Orientation of chlorotrifluorosilane in 100 kV/cm and 80 GW/cm²

Treat chlorotrifluorosilane (SMILES F[Si](F)(F)Cl) as a rigid symmetric top with B = 2.385 GHz. A static field of 100 kV/cm acts on its dipole of 0.8 D, and a nonresonant laser of 80 GW/cm², polarized along that field, acts on its polarizability anisotropy of 1.2 Å³ (B3LYP/def2-SVPD). The coupling is 0.5034 GHz per D·kV/cm and 0.3163 GHz per Å³·GW/cm². In units of B, rounded, with constants dropped and nuclear spin ignored,

H = J² − 16.9 cos θ − 12.7 cos²θ,

where θ is the angle between axis and field. The angular momentum J has projection M = 3 on the field and K = 3 on the axis. Bound the lowest energy E in this sector, and its ⟨cos θ⟩. All claims are about this model, not about experiment.

Bounds, including derived ones and the tabulated min U and max U, are rounded outwards (lower ones down, upper ones up). Slacks come from the printed numbers.

Put c = cos θ and write the state's θ dependence as (1 + c)³f(c). Then H takes f to −(1 − c²)f″ + (−6 + 8c)f′ + (12 − 16.9c − 12.7c²)f. Dropping the derivatives gives E ≥ −17.60, from c = 1. The field-free state f = 1 has ⟨c⟩ = 0.75 and ⟨c²⟩ = 11/18, so E ≤ −8.436.

For f = exp(∫W dc) the local energy is

U = 12 − 16.9c − 12.7c² + (−6 + 8c)W − (1 − c²)(W′ + W²),

and Barta's inequalities put E between its least and greatest values on [−1, 1]. The least is concave in W, so finding a good polynomial W is a convex problem.

W = 2.1 gives U = −5.01 − 0.1c − 8.29c², with minima −13.20 at c = −1 and −13.40 at c = 1.

W = 2.48 + 0.5c gives U = −9.5304 − 2.54c − 2.2996c² + 2.48c³ + 0.25c⁴, with minima −11.5200 at c = −1 and −11.7074 at c = 0.89.

W = 2.62922 + 0.4916c − 0.14804c² gives U ≈ −11.179718 − 1.104809c + 0.062227c² + 1.250202c³ − 0.558705c⁴ − 0.145553c⁵ + 0.021916c⁶, with minima −11.65412 at c = −1, −11.65445 at c = 0.81 and −11.65444 at c = 1.

In the table, Ritz's upper bound uses a polynomial f of one degree more than W. Degree 25 gives E ≤ −11.65154045, which is 3.22 below the field-free state's energy. Slack is the distance from min U up to that bound, relative to 3.22. The moments are those of the dual optimum, an uncertified distribution on the lowest points of U.

degree of W | min U | slack | max U | Ritz | ⟨c⟩ | ⟨c²⟩ | time
0 | −13.4 | 54% | −5.0 | −11.08 | 0.750 | 1.000 | 30 ms
1 | −11.708 | 1.8% | −9.0 | −11.574 | 0.887 | 0.812 | 40 ms
2 | −11.6545 | 0.092% | −10.79 | −11.6441 | 0.891 | 0.807 | 80 ms
3 | −11.65168 | 0.0043% | −11.42 | −11.65102 | 0.892 | 0.806 | 100 ms
5 | −11.65154060 | 4.7×10⁻⁶% | −11.603 | −11.6515392 | 0.892 | 0.806 | 200 ms

The state of degree 25 has ⟨c⟩ = 0.892 and ⟨c²⟩ = 0.806. Altogether −11.65154060 ≤ E ≤ −11.65154045, or about −27.79 GHz for chlorotrifluorosilane. Barta's lower bound is closer than Ritz's upper one at degree 1, 2, 3 and 5. The constant W = 16.9/8 would make U flat, and the bound exact, if the cos²θ coupling were W² ≈ 4.46 in place of 12.7.

E is concave in the coupling x = 16.9 of cos θ, with slope −⟨cos θ⟩. Lower bounds on either side (each from its own W), with the Ritz bound at x (rounded up), therefore enclose the slope. W of degree 0 gives E ≥ 9 at x = −13.1 and E ≥ −38.9 at 46.9, so (9 + 11.6)/30 ≤ ⟨cos θ⟩ ≤ (−11.6 + 38.9)/30, or 0.68 ≤ ⟨cos θ⟩ ≤ 0.91. W of degree 1 gives E ≥ −2.91 at x = 6.9 and E ≥ −20.64 at 26.9, so (−2.91 + 11.65)/10 ≤ ⟨cos θ⟩ ≤ (−11.65 + 20.64)/10, or 0.874 ≤ ⟨cos θ⟩ ≤ 0.899. W of degree 5 gives E ≥ −11.64262353 at x = 16.89 and E ≥ −11.66045779 at 16.91, so (−11.64262353 + 11.65154045)/0.01 ≤ ⟨cos θ⟩ ≤ (−11.65154045 + 11.66045779)/0.01, or 0.891692 ≤ ⟨cos θ⟩ ≤ 0.891734. The mean dipole of chlorotrifluorosilane along the field is between 0.713353 and 0.713388 D.

Gaps and ratios use the printed bounds unless stated. Intermediate decimals and uncertified values are each rounded from full precision. The final lower bound is the table's at degree 5.